Temple's bound for the bare nuclei of BeH₂ with one electron, BeH₂⁵⁺

Nuclei 1–3, of charges 1, 4, 1, are fixed in the xy plane with R₁₂ = 2.5, R₂₃ = 2.5 and an angle of 120° at 2, which the x axis bisects. An electron in ℝ³, at distances r₁, r₂, r₃ from them, has H = −½Δ − 1/r₁ − 4/r₂ − 1/r₃ in atomic units. We enclose its ground energy E from a trial function's mean ⟨H⟩ and variance σ².

Bounds are rounded outwards (lower ones down, upper ones up), and gaps come from the printed numbers. Each basis's ⟨H⟩ and Eckart's numerator are rounded up, and ρ and Eckart's denominator down.

The point group C₂v makes the sites within {1,3} equivalent. The distances, which the sums use unrounded, are
site | to 1 | to 2 | to 3 | others' charge/distance, summed | ⟨H⟩ in its 1s orbital
1 | 0 | 2.5 | 4.33 | 1.83 | −2.29
2 | 2.5 | 0 | 2.5 | 0.800 | −8.80

The ground state has no node, so the group leaves it unchanged, and all trial functions below are invariant too. If ρ is at most the next level of that symmetry, then ⟨(H−E)(H−ρ)⟩ ≥ 0, so E ≥ ⟨H⟩ − σ²/(ρ − ⟨H⟩) once ⟨H⟩ < ρ. Birman–Schwinger with N Sturmian shells on each of the 3 sites and a bounded tail certifies these floors under the first three such levels:
N | lowest | second | third | time
2 | −10.9 | −3.68 | −3.56 | 30 ms
4 | −9.69 | −3.16 | −2.93 | 30 ms
6 | −9.22 | −3.05 | −2.78 | 50 ms
8 | −9.03 | −3.00 | −2.74 | 0.1 s
12 | −8.89 | −2.97 | −2.71 | 0.6 s
17 | −8.840 | −2.949 | −2.694 | 5.6 s
So take ρ = −2.95.

As a first trial function u, add up
3e^(−1.5r₂²) + 10e^(−8r₂²) + 7e^(−50r₂²).
With T = −½Δ and V = T − H, normalized u has ⟨T⟩ = 7.06, ⟨V⟩ = 15.75, ‖Tu‖² = 193.7, 2⟨Tu,Vu⟩ = 523.8 and ⟨V²⟩ = 457.6. So ⟨H⟩ is in [−8.69, −8.68] and σ² = ‖Hu‖² − ⟨H⟩² ≈ 193.7 − 523.8 + 457.6 − 75.4, from unrounded integrals, is at most 52.1, which gives E ≥ −8.69 − 52.1/5.73 ≥ −17.8.

Now give each site Gaussians with exponents 0.4×2.5ʲ, j = 0–31 for s, 1–10 for p, 1–6 for d and 2–4 for f, and keep their combinations of that symmetry; the interval integrals take 2.9 s. Temple uses the Ritz vector, and Lehmann's bound is Temple's maximized over the basis, which grows in j or in angular momentum, whichever gives the smaller σ². The split is the percentage of σ² within 0.03 of a site, from 0.03 to 0.3, and beyond 0.3 (uncertified).
basis | size | ⟨H⟩ | σ² ≤ | split | Temple | Lehmann | its gap/(−E)
s, j≤3 | 8 | −8.113 | 65.2 | 40/53/7 | −20.75 | −9.86 | 20%
s, j≤6 | 14 | −8.780 | 46.1 | 88/12/<1 | −16.69 | −9.80 | 12%
s, j≤10 | 22 | −8.799 | 9.13 | 99/1/<1 | −10.36 | −9.44 | 7.3%
s, j≤15 | 32 | −8.799 | 0.961 | 100/<1/<1 | −8.97 | −8.94 | 1.6%
s, j≤20 | 42 | −8.7999 | 0.0999 | 98/<1/2 | −8.817 | −8.817 | 0.19%
s, j≤25 | 52 | −8.79999 | 0.0123 | 80/2/18 | −8.8021 | −8.8021 | 0.024%
s, j≤31 | 64 | −8.799992 | 0.00311 | 21/9/70 | −8.80053 | −8.80051 | 0.0059%
sp, j≤31 | 94 | −8.800214 | 0.00152 | 43/8/49 | −8.80048 | −8.80047 | 0.0029%
spd, j≤31 | 124 | −8.800225 | 0.00139 | 47/8/45 | −8.80047 | −8.80046 | 0.0027%
spdf, j≤31 | 142 | −8.800226 | 0.00138 | 48/8/44 | −8.80047 | −8.80046 | 0.0027%
In the last row Temple's bound is 0.00138/5.85 ≈ 0.00024 under ⟨H⟩, and beats the Sturmian floor −8.840.

Raising the top exponent from 372529 to 3.6×10⁷ divides σ² by 9.6 and lifts Temple's bound by 0.15, while the unrounded ⟨H⟩ moves by 9×10⁻⁸. A missing cusp costs variance in proportion to (charge × ψ)² at the site. The best ψ has |ψ| = 0.00041 at {1,3} and |ψ| = 4.5 at {2}, which, counting every site, predicts shares of <1% and 100%; within 0.03 of the sites, the row s, j≤15 has <1% and 100%. In the row s, j≤3, Lehmann's vector cuts Temple's error, measured from −8.800226, 11-fold although only 16% of it is the wanted state; 61% is the last row's second Ritz state, at −2.90.

Leaving out some of the 142 functions moves the two unrounded bounds as follows:
left out | ⟨H⟩ rises by | Lehmann falls by
j>10 | 9.1×10⁻⁵ | 0.45
exponents up to 1 | 0.018 | 0.0052
p | 0.00022 | 4.7×10⁻⁵
d | 1.1×10⁻⁵ | 8.4×10⁻⁶
f | 1.2×10⁻⁶ | 1.3×10⁻⁶
those on {1,3} | 1.2×10⁻⁶ | 4.7×10⁻⁷
those on {2} | 6.3 | no bound is left

With ρ = −3.68 from N = 2, Temple's last gap would be 0.00027 in place of 0.00024. Lehmann's method with two levels under ρ = −2.7 gives E ≥ −8.80045. Its floor for the second level of this symmetry is no better than the Sturmian one, which, with the second Ritz value, puts that level in [−2.949, −2.903], which is [5.851, 5.898] above E. By Eckart's inequality, at most (⟨H⟩ − E)/(ρ − E) ≤ 0.00023/5.85 ≤ 4.0×10⁻⁵ of the last Ritz vector's squared norm lies outside the true state. Altogether −8.80045 ≤ E ≤ −8.800226.